Ising model on the double hcp lattice, with J₁, J₁′, J₁″, J₃ and h

The infinite double hcp lattice has sites (0,0,0), (0,0,2) of type A and (0,1,−1), (1,0,1) of type B, repeated with periods (1,1,0), (−1,2,0) and (0,0,4), with metric R² = x² + xy + y² + 2z². Each site has a spin σ = ±1, and H = Σ J σᵢσⱼ − Σ h σᵢ, counting each pair once, with couplings labelled by symmetry class.

class | R² | example | pairs per site
1 | 3 | (0,0,0) to (1,0,1), A–B | 3
1′ | 3 | (0,0,0) to (1,1,0), A–A | 3/2
1″ | 3 | (1,0,1) to (0,2,1), B–B | 3/2
3 | 8 | (0,0,0) to (0,0,2), A–A | 1/2

Bound the ground-state energy per site, E₀, for (J₁, J₁′, J₁″, J₃, h) = (3, 3, −2, 1, 22), (−1, 1, 1, 1, 1), (5, 3, 3, −1, 15) and (12, 10, 10, 12, 71).

With spatial averages M = ⟨σ⟩ and C = ⟨σᵢσⱼ⟩, the energy per site is E = 3J₁C₁ + (3/2)J₁′C₁′ + (3/2)J₁″C₁″ + (1/2)J₃C₃ − (1/2)hM_A − (1/2)hM_B. An inequality that holds in every state of a small cluster can be averaged over all the cluster's symmetry images. That makes it a linear constraint on these moments in any configuration, periodic or not. Below, a, b, c, … are the values on a cluster's sites, in order, and brackets give the classes of their pairs. Each step adds a constraint that the last optimum violates, and minimizes E again. The steps were picked from a wider search, with the final certificate known.

For (3, 3, −2, 1, 22), E = −11M_A − 11M_B + 9C₁ + (9/2)C₁′ − 3C₁″ + (1/2)C₃. Term by term, E ≥ −39 at the moments (M_A, M_B, C₁, C₁′, C₁″, C₃) = (1, 1, −1, −1, 1, −1).
On the pair a (0,0,0), b (1,0,1) [types AB; in class 1], L₁ = ⟨(1−a)(1−b)⟩ = 1 − M_A − M_B + C₁ ≥ 0. It was −2 at the last optimum; now linear programming gives E ≥ −21 at (1, 1, 1, −1, 1, −1).
On (0,0,0), (1,1,0) [types AA; in class 1′], L₂ = ⟨(1−a)(1−b)⟩ = 1 − 2M_A + C₁′ ≥ 0. It was −2; now E ≥ −19 at (0, 1, 0, −1, 1, −1).
On the equilateral triangle a (2,−1,0), b (0,0,0), c (1,1,0) [types AAA; all pairs in class 1′], ⟨(a+b+c)²⟩ = 3 + 6C₁′ ≥ 1, as the sum is odd, so L₃ = 1 + 3C₁′ ≥ 0. It was −2; now E ≥ −50/3 at (1/3, 1, 1/3, −1/3, 1, −1).
On (0,0,0), (0,0,2) [types AA; in class 3], L₄ = ⟨(1−a)(1−b)⟩ = 1 − 2M_A + C₃ ≥ 0. It was −2/3; now E ≥ −49/3 at (1/3, 1, 1/3, −1/3, 1, −1/3).
The certificate is E + 49/3 = 9L₁ + (1/2)L₂ + (4/3)L₃ + (1/2)L₄ + 2(1 − M_B) + 3(1 − C₁″), in which no term is negative. From above, a search of periodic cells suggests σ = −1 only where 4x + 3z ≡ 0, 2 mod 12 (12-site cell). Per cell 12 of 36, 12 of 18, 0 of 18 and 4 of 6 pairs are antiparallel, which matches the optimum, so E₀ = −49/3.
Relative to the ordering energy (a uniformly random configuration’s energy minus this one’s), 49/3, the gap went 139%, 29%, 16%, 2.0%, 0, and dropping one constraint reopens it to 78% (L₁), 4.1% (L₂), 16% (L₃) or 2.0% (L₄). For general couplings the multipliers are 3J₁ on L₁, (h − 6J₁ − 2J₃)/4 on L₂, (6J₁ + 6J₁′ + 2J₃ − h)/12 on L₃, J₃/2 on L₄, (h − 6J₁)/2 on (1 − M_B) and −3J₁″/2 on (1 − C₁″). Varying h alone, the proof holds for 20 ≤ h ≤ 38. Below 20 the structure is beaten by σ = −1 only where 2x + 2y + z ≡ 0 mod 4 (8-site cell), with moments (0, 1, 0, −1/3, 1, −1). Above 38 it is beaten by σ = +1 everywhere, with moments (1, 1, 1, 1, 1, 1).

For (−1, 1, 1, 1, 1), E = −(1/2)M_A − (1/2)M_B − 3C₁ + (3/2)C₁′ + (3/2)C₁″ + (1/2)C₃. With L₁ to L₄, E ≥ −6 at (0, 1, 1, −1/3, −1, −1).
On (1,0,1), (0,2,1) [types BB; in class 1″], L₅ = ⟨(1−a)(1−b)⟩ = 1 − 2M_B + C₁″ ≥ 0. It was −2; now E ≥ −11/2 at (0, 0, 1, −1/3, −1, −1).
On (0,0,0), (1,1,0), (1,0,1) [types AAB; ac, bc in class 1; ab in 1′], (a+b−c)² ≥ 1 gives L₆ = 1 − 2C₁ + C₁′ ≥ 0. It was −4/3; now E ≥ −7/2 at (0, 0, 1, 1, −1, −1).
On (1,0,1), (2,1,1), (0,2,1) [types BBB; all pairs in class 1″], (a+b+c)² ≥ 1 gives L₇ = 1 + 3C₁″ ≥ 0. It was −2; now E ≥ −8/3 at (0, 1/3, 1, 1, −1/3, −1).
On (0,0,0), (1,0,1), (0,0,2) [types ABA; ab, bc in 1; ac in 3], (a−b+c)² ≥ 1 gives L₈ = 1 − 2C₁ + C₃ ≥ 0. It was −2; now E ≥ −5/2 at (1/3, 1/3, 1/3, −1/3, −1/3, −1/3).
On the regular tetrahedron a (2,−1,0), b (0,0,0), c (1,1,0), d (1,0,1) [types AAAB; ad, bd, cd in 1; ab, ac, bc in 1′], ⟨(a+b+c−d−1)²⟩ = 5 − 6M_A + 2M_B − 6C₁ + 6C₁′ ≥ 1, so L₉ = 2 − 3M_A + M_B − 3C₁ + 3C₁′ ≥ 0. It was −2/3; now E ≥ −43/18 at (1/9, 1/3, 1/3, −1/3, −1/3, −1/3).
On the regular tetrahedron a (0,0,0), b (0,−1,1), c (1,0,1), d (−1,1,1) [types ABBB; ab, ac, ad in 1; bc, bd, cd in 1″], ⟨(b+c+d−a−1)²⟩ = 5 + 2M_A − 6M_B − 6C₁ + 6C₁″ ≥ 1, so L₁₀ = 2 + M_A − 3M_B − 3C₁ + 3C₁″ ≥ 0. It was −8/9; now E ≥ −13/6 at (0, 0, 1/3, −1/3, −1/3, −1/3).
On the triangular bipyramid a (0,0,0), b (0,−1,1), c (1,0,1), d (−1,1,1), e (0,0,2) [types ABBBA; ab, ac, ad, be, ce, de in 1; bc, bd, cd in 1″; ae in 3], ⟨(b+c+d−a−e)²⟩ = 5 − 12C₁ + 6C₁″ + 2C₃ ≥ 1, so L₁₁ = 2 − 6C₁ + 3C₁″ + C₃ ≥ 0. It was −4/3; now E ≥ −15/8 at (1/4, 1/2, 1/4, −1/3, 0, −1/2).
The certificate is E + 15/8 = (11/32)L₃ + (1/64)L₄ + (21/64)L₅ + (3/32)L₈ + (5/32)L₉ + (25/64)L₁₁. Take σ = −1 only where 7x − y + 6z ≡ 0, 1, 3, 5, 6, 13, 17 mod 24 (32-site cell). Per cell 36 of 96, 32 of 48, 24 of 48 and 12 of 16 pairs are antiparallel, which matches the optimum, so E₀ = −15/8.
Relative to the ordering energy, 15/8, the gap went 220%, 193%, 87%, 42%, 33%, 27%, 16%, 0, and dropping one constraint reopens it to 33% (L₃), 0.32% (L₄), 1.3% (L₈), 3.7% (L₉) or 16% (L₁₁). Dropping just L₅ costs nothing. As C₁ = 1/4 + (3/16)L₃ + (9/32)L₄ − (3/32)L₅ − (5/16)L₈ − (3/16)L₉ + (1/32)L₁₁, any configuration within ε of E₀ has 1/4 − (10/3)ε ≤ C₁ ≤ 1/4 + 18ε.

For (5, 3, 3, −1, 15), E = −(15/2)M_A − (15/2)M_B + 15C₁ + (9/2)C₁′ + (9/2)C₁″ − (1/2)C₃. With L₁ to L₁₁, E ≥ −37/2 at (1/3, −1/3, −1, −1/3, −1/3, 1).
On (0,0,0), (0,−1,1), (1,0,1) [types ABB; ab, ac in 1; bc in 1″], (a+b+c)² ≥ 1 gives L₁₂ = 1 + 2C₁ + C₁″ ≥ 0. It was −4/3; now E ≥ −27/2 at (1/3, 1/3, −1/3, −1/3, −1/3, 1).
On the sites of L₉, ⟨(a+b+c+d−1)²⟩ = 5 − 6M_A − 2M_B + 6C₁ + 6C₁′ ≥ 1, so L₁₃ = 2 − 3M_A − M_B + 3C₁ + 3C₁′ ≥ 0. It was −4/3; now E ≥ −25/2 at (−1, 1, −1, −1/3, 1, 1).
On the sites of L₆, (a+b+c)² ≥ 1 gives L₁₄ = 1 + 2C₁ + C₁′ ≥ 0. It was −4/3; now E ≥ −47/4 at (0, 1/2, −1/2, 0, 0, 1).
On the sites of L₁₀, ⟨(a+b+c+d−1)²⟩ = 5 − 2M_A − 6M_B + 6C₁ + 6C₁″ ≥ 1, so L₁₅ = 2 − M_A − 3M_B + 3C₁ + 3C₁″ ≥ 0. It was −1; now E ≥ −107/10 at (1/5, 1/5, −3/5, 1/5, 1/5, 1).
On a (0,1,−1), b (0,0,0), c (1,1,0), d (1,0,1), e (0,2,1) [types BAABB], add these lines, whose means follow the arrows:
  −2(b + c) → −4M_A
  −2(a + d) → −4M_B
  2(ab + ac + bd + cd) → 8C₁
  2bc → 2C₁′
  de → C₁″
  ad − ae → 0, in a further class 4″, with R² = 9
Over 2⁵ states the least sum is −5, so L₁₆ = 5 − 4M_A − 4M_B + 8C₁ + 2C₁′ + C₁″ ≥ 0. It was −4/5; now E ≥ −139/14 at (5/7, −1/7, −3/7, 3/7, −1/7, 1).
The certificate is E + 139/14 = (3/14)L₁ + (27/28)L₁₂ + (6/7)L₁₃ + (6/7)L₁₅ + (27/28)L₁₆ + (1/2)(1 − C₃). Take σ = −1 only where 4x − y ≡ 0, 2, 7, 8, 10, 11, 13, 14, 19 mod 21 (28-site cell). Per cell 60 of 84, 12 of 42, 24 of 42 and 0 of 14 pairs are antiparallel, which matches the optimum, so E₀ = −139/14.
Relative to the ordering energy, 139/14, the gap went 86%, 36%, 26%, 18%, 7.8%, 0, and dropping one constraint reopens it to 5.8% (L₁₂), 7.3% (L₁₃), 9.1% (L₁₅) or 7.8% (L₁₆). Dropping just L₁ costs nothing. The simpler choice of σ = −1 only where 2x + 2y + 5z ≡ 0, 1, 2, 6 mod 10 (20-site cell) has moments (−1/5, 3/5, −1/3, −1/3, 1/5, 1), so the certificate's nonzero terms are L₁ = 4/15, L₁₂ = 8/15 and L₁₆ = 4/15, and it lies (3/14)·(4/15) + (27/28)·(8/15) + (27/28)·(4/15) = 29/35 above the lower bound.

For (12, 10, 10, 12, 71), E = −(71/2)M_A − (71/2)M_B + 36C₁ + 15C₁′ + 15C₁″ + 6C₃. With L₁ to L₁₆, E ≥ −416/11 at (1/11, 7/11, −3/11, −1/11, 3/11, −9/11).
On the sites of L₁₁, ⟨(a+b+c+d+e−2)²⟩ = 9 − 8M_A − 12M_B + 12C₁ + 6C₁″ + 2C₃ ≥ 1, so L₁₇ = 4 − 4M_A − 6M_B + 6C₁ + 3C₁″ + C₃ ≥ 0. It was −20/11; now E ≥ −32 at (3/7, 5/7, 1/7, −1/7, 3/7, −1/7).
On a (0,0,0), b (1,1,0), c (−1,2,0), d (1,0,1), e (−1,1,1), f (0,2,1), g (0,0,2) [types AAABBBA], add:
  −6(a + b + c) → −18M_A
  −6(d + e + f) → −18M_B
  2(ad + ae + bd + bf + ce + cf) → 12C₁
  2(ab + ac + bc) → 6C₁′
  2(de + df + ef) → 6C₁″
  3ag → 3C₃
  2(be + cd) − af − 3fg → 0, in a further class 2, with R² = 6
Over 2⁷ states the least sum is −17, so L₁₈ = 17 − 18M_A − 18M_B + 12C₁ + 6C₁′ + 6C₁″ + 3C₃ ≥ 0. It was −4/7; now E ≥ −319/10 at (2/5, 3/5, 2/15, −1/5, 1/5, −1/5).
The certificate is E + 319/10 = (3/5)L₂ + (41/20)L₄ + (147/40)L₅ + (89/20)L₁₃ + (137/40)L₁₇ + (7/40)L₁₈. Take σ = −1 only where 2y + 5z ≡ 0, 1, 6, 11, 12 mod 20 (40-site cell). Per cell 52 of 120, 36 of 60, 24 of 60 and 12 of 20 pairs are antiparallel, which matches the optimum, so E₀ = −319/10.
Relative to the ordering energy, 319/10, the gap went 19%, 0.31%, 0, and dropping one constraint reopens it to 0.31% (L₂), 2.1% (L₄), 1.7% (L₅), 7.5% (L₁₃), 17% (L₁₇) or 0.31% (L₁₈). The simpler choice of σ = −1 only where 4x + 4y + 3z ≡ 0, 2, 5, 11, 14, 16 mod 24 (24-site cell) has moments (1/3, 2/3, 1/9, −2/9, 1/3, −1/3), so the certificate's nonzero term is L₂ = 1/9, and it lies (3/5)·(1/9) = 1/15 above the lower bound.

The searches whose results were kept took 0.8 s.